Kerr modes with frequency doubling on a triangle with a tail

The a are boson annihilation operators, with no limit on the numbers n = a†a. Enclose the lowest eigenvalue E₀ of
  (a) H = −4a₁†a₁ − 4a₂†a₂ − 4a₃†a₃ − 4a₄†a₄ + a₁†²a₁² + a₂†²a₂² + 3a₃†²a₃² + a₄†²a₄² − (6a₁ + 6a₂ + 6a₃ + 6a₄ + a₂†²a₁ + a₃†²a₁ + a₃†²a₂ + a₄†²a₃ + h.c.)
  (b) H = 4a₃†a₃ + 2a₁†²a₁² + 2a₂†²a₂² + a₃†²a₃² + 2a₄†²a₄² − (4a₁ + 4a₂ + 12a₃ + 12a₄ + 4a₂†²a₁ + 2a₃†²a₁ + 2a₃†²a₂ + 2a₄†²a₃ + h.c.)
  (c) H = a₃†a₃ + a₄†a₄ + a₁†²a₁² + a₂†²a₂² + 3a₃†²a₃² + 2a₄†²a₄² − (4a₁ + 4a₂ + 8a₃ + 4a₄ + 3a₂†²a₁ + 4a₃†²a₁ + 4a₃†²a₂ + 3a₄†²a₃ + h.c.)
  (d) H = −8a₁†a₁ + 6a₂†a₂ − 8a₃†a₃ + 2a₄†a₄ + 2a₁†²a₁² + a₂†²a₂² + 3a₃†²a₃² + a₄†²a₄² − (6a₂ + 6a₄ + 2a₂†²a₁ + a₃†²a₁ + 4a₃†²a₂ + a₄†²a₃ + h.c.)

Bounds are rounded outwards (lower ones down, upper ones up). Percentages come from the rounded numbers as printed.

(a) With |A|² = A†A, put each term that changes the n's into a square:
  (1/3)|3a₁ − a₂²|² = 3a₁†a₁ + (1/3)a₂†²a₂² − (a₂†²a₁ + h.c.)
  (1/6)|3a₁ − 2a₃²|² = (3/2)a₁†a₁ + (2/3)a₃†²a₃² − (a₃†²a₁ + h.c.)
  (1/6)|3a₂ − 2a₃²|² = (3/2)a₂†a₂ + (2/3)a₃†²a₃² − (a₃†²a₂ + h.c.)
  (1/3)|3a₃ − a₄²|² = 3a₃†a₃ + (1/3)a₄†²a₄² − (a₄†²a₃ + h.c.)
  (3/5)|−5 + 2a₁|² = 15 + (12/5)a₁†a₁ − (6a₁ + h.c.)
  (3/5)|−5 + 2a₂|² = 15 + (12/5)a₂†a₂ − (6a₂ + h.c.)
  3|−2 + a₃|² = 12 + 3a₃†a₃ − (6a₃ + h.c.)
  (3/5)|−5 + 2a₄|² = 15 + (12/5)a₄†a₄ − (6a₄ + h.c.)
Since a†²a² = n(n − 1), what is left is −57 and a function of each whole number n:
  n₁(n₁ − 1) − (109/10)n₁ ≥ −177/5, at n₁ = 6
  (2/3)n₂(n₂ − 1) − (79/10)n₂ ≥ −137/5, at n₂ = 6
  (5/3)n₃(n₃ − 1) − 10n₃ ≥ −20, at n₃ = 3
  (2/3)n₄(n₄ − 1) − (32/5)n₄ ≥ −56/3, at n₄ = 5
The squares are nonnegative, so adding all this gives E₀ ≥ −2377/15 ≥ −158.4667.

For an upper bound, take coherent states with α = (2.4, 2.4, 1.8, 2.2), which replace each a and a† by its α. Then ⟨H⟩ = −4·5.76 − 4·5.76 − 4·3.24 − 4·4.84 + 33.1776 + 33.1776 + 3·10.4976 + 23.4256 − 12·2.4 − 12·2.4 − 12·1.8 − 12·2.2 − 2·13.824 − 2·7.776 − 2·7.776 − 2·8.712 = −138.9024.

Hence −158.4667 ≤ E₀ ≤ −138.9024, a gap of 14% of the trial energy's depth below the vacuum (at 0).

(b) Take
  (4/3)|3a₁ − a₂²|² = 12a₁†a₁ + (4/3)a₂†²a₂² − (4a₂†²a₁ + h.c.)
  (1/3)|6a₁ − a₃²|² = 12a₁†a₁ + (1/3)a₃†²a₃² − (2a₃†²a₁ + h.c.)
  (1/2)|4a₂ − a₃²|² = 8a₂†a₂ + (1/2)a₃†²a₃² − (2a₃†²a₂ + h.c.)
  (1/3)|3a₃ − 2a₄²|² = 3a₃†a₃ + (4/3)a₄†²a₄² − (2a₄†²a₃ + h.c.)
  (4/3)|−3 + a₁|² = 12 + (4/3)a₁†a₁ − (4a₁ + h.c.)
  (4/3)|−3 + a₂|² = 12 + (4/3)a₂†a₂ − (4a₂ + h.c.)
  4|−3 + a₃|² = 36 + 4a₃†a₃ − (12a₃ + h.c.)
  6|−2 + a₄|² = 24 + 6a₄†a₄ − (12a₄ + h.c.)
What is left is −84 and
  2n₁(n₁ − 1) − (76/3)n₁ ≥ −280/3, at n₁ = 7
  (2/3)n₂(n₂ − 1) − (28/3)n₂ ≥ −112/3, at n₂ = 7
  (1/6)n₃(n₃ − 1) − 3n₃ ≥ −15, at n₃ = 9
  (2/3)n₄(n₄ − 1) − 6n₄ ≥ −50/3, at n₄ = 5
So E₀ ≥ −739/3 ≥ −246.3334.

For an upper bound, take coherent states with α = (2.4, 2.8, 3.4, 2.2). Then ⟨H⟩ = 4·11.56 + 2·33.1776 + 2·61.4656 + 133.6336 + 2·23.4256 − 8·2.4 − 8·2.8 − 24·3.4 − 24·2.2 − 8·18.816 − 4·27.744 − 4·32.368 − 4·16.456 = −216.7888.

Hence −246.3334 ≤ E₀ ≤ −216.7888, a gap of 14% of the trial energy's depth below the vacuum (at 0).

(c) Take
  (3/4)|4a₁ − a₂²|² = 12a₁†a₁ + (3/4)a₂†²a₂² − (3a₂†²a₁ + h.c.)
  (4/3)|3a₁ − a₃²|² = 12a₁†a₁ + (4/3)a₃†²a₃² − (4a₃†²a₁ + h.c.)
  (4/3)|3a₂ − a₃²|² = 12a₂†a₂ + (4/3)a₃†²a₃² − (4a₃†²a₂ + h.c.)
  (3/2)|2a₃ − a₄²|² = 6a₃†a₃ + (3/2)a₄†²a₄² − (3a₄†²a₃ + h.c.)
  |−4 + a₁|² = 16 + a₁†a₁ − (4a₁ + h.c.)
  (4/5)|−5 + a₂|² = 20 + (4/5)a₂†a₂ − (4a₂ + h.c.)
  (8/3)|−3 + a₃|² = 24 + (8/3)a₃†a₃ − (8a₃ + h.c.)
  (2/3)|−3 + 2a₄|² = 6 + (8/3)a₄†a₄ − (4a₄ + h.c.)
What is left is −66 and
  n₁(n₁ − 1) − 25n₁ ≥ −169, at n₁ = 13
  (1/4)n₂(n₂ − 1) − (64/5)n₂ ≥ −1703/10, at n₂ = 26
  (1/3)n₃(n₃ − 1) − (23/3)n₃ ≥ −48, at n₃ = 12
  (1/2)n₄(n₄ − 1) − (5/3)n₄ ≥ −7/3, at n₄ = 2
So E₀ ≥ −455.6334.

For an upper bound, take coherent states with α = (3.6, 4.2, 3.4, 2.2). Then ⟨H⟩ = 11.56 + 4.84 + 167.9616 + 311.1696 + 3·133.6336 + 2·23.4256 − 8·3.6 − 8·4.2 − 16·3.4 − 8·2.2 − 6·63.504 − 8·41.616 − 8·48.552 − 6·16.456 = −392.2208.

Hence −455.6334 ≤ E₀ ≤ −392.2208, a gap of 16% of the trial energy's depth below the vacuum (at 0).

(d) Take
  (2/3)|3a₁ − a₂²|² = 6a₁†a₁ + (2/3)a₂†²a₂² − (2a₂†²a₁ + h.c.)
  (1/3)|3a₁ − a₃²|² = 3a₁†a₁ + (1/3)a₃†²a₃² − (a₃†²a₁ + h.c.)
  2|2a₂ − a₃²|² = 8a₂†a₂ + 2a₃†²a₃² − (4a₃†²a₂ + h.c.)
  (1/20)|5a₃ − 4a₄²|² = (5/4)a₃†a₃ + (4/5)a₄†²a₄² − (a₄†²a₃ + h.c.)
  (3/5)|−5 + 2a₂|² = 15 + (12/5)a₂†a₂ − (6a₂ + h.c.)
  3|−2 + a₄|² = 12 + 3a₄†a₄ − (6a₄ + h.c.)
What is left is −27 and
  2n₁(n₁ − 1) − 17n₁ ≥ −45, at n₁ = 5
  (1/3)n₂(n₂ − 1) − (22/5)n₂ ≥ −84/5, at n₂ = 7
  (2/3)n₃(n₃ − 1) − (37/4)n₃ ≥ −147/4, at n₃ = 7
  (1/5)n₄(n₄ − 1) − n₄ ≥ −9/5, at n₄ = 3
So E₀ ≥ −127.35.

For an upper bound, take coherent states with α = (2, 2.6, 2.4, 1.8). Then ⟨H⟩ = −8·4 + 6·6.76 − 8·5.76 + 2·3.24 + 2·16 + 45.6976 + 3·33.1776 + 10.4976 − 12·2.6 − 12·1.8 − 4·13.52 − 2·11.52 − 8·14.976 − 2·7.776 = −108.592.

Hence −127.35 ≤ E₀ ≤ −108.592, a gap of 17% of the trial energy's depth below the vacuum (at 0).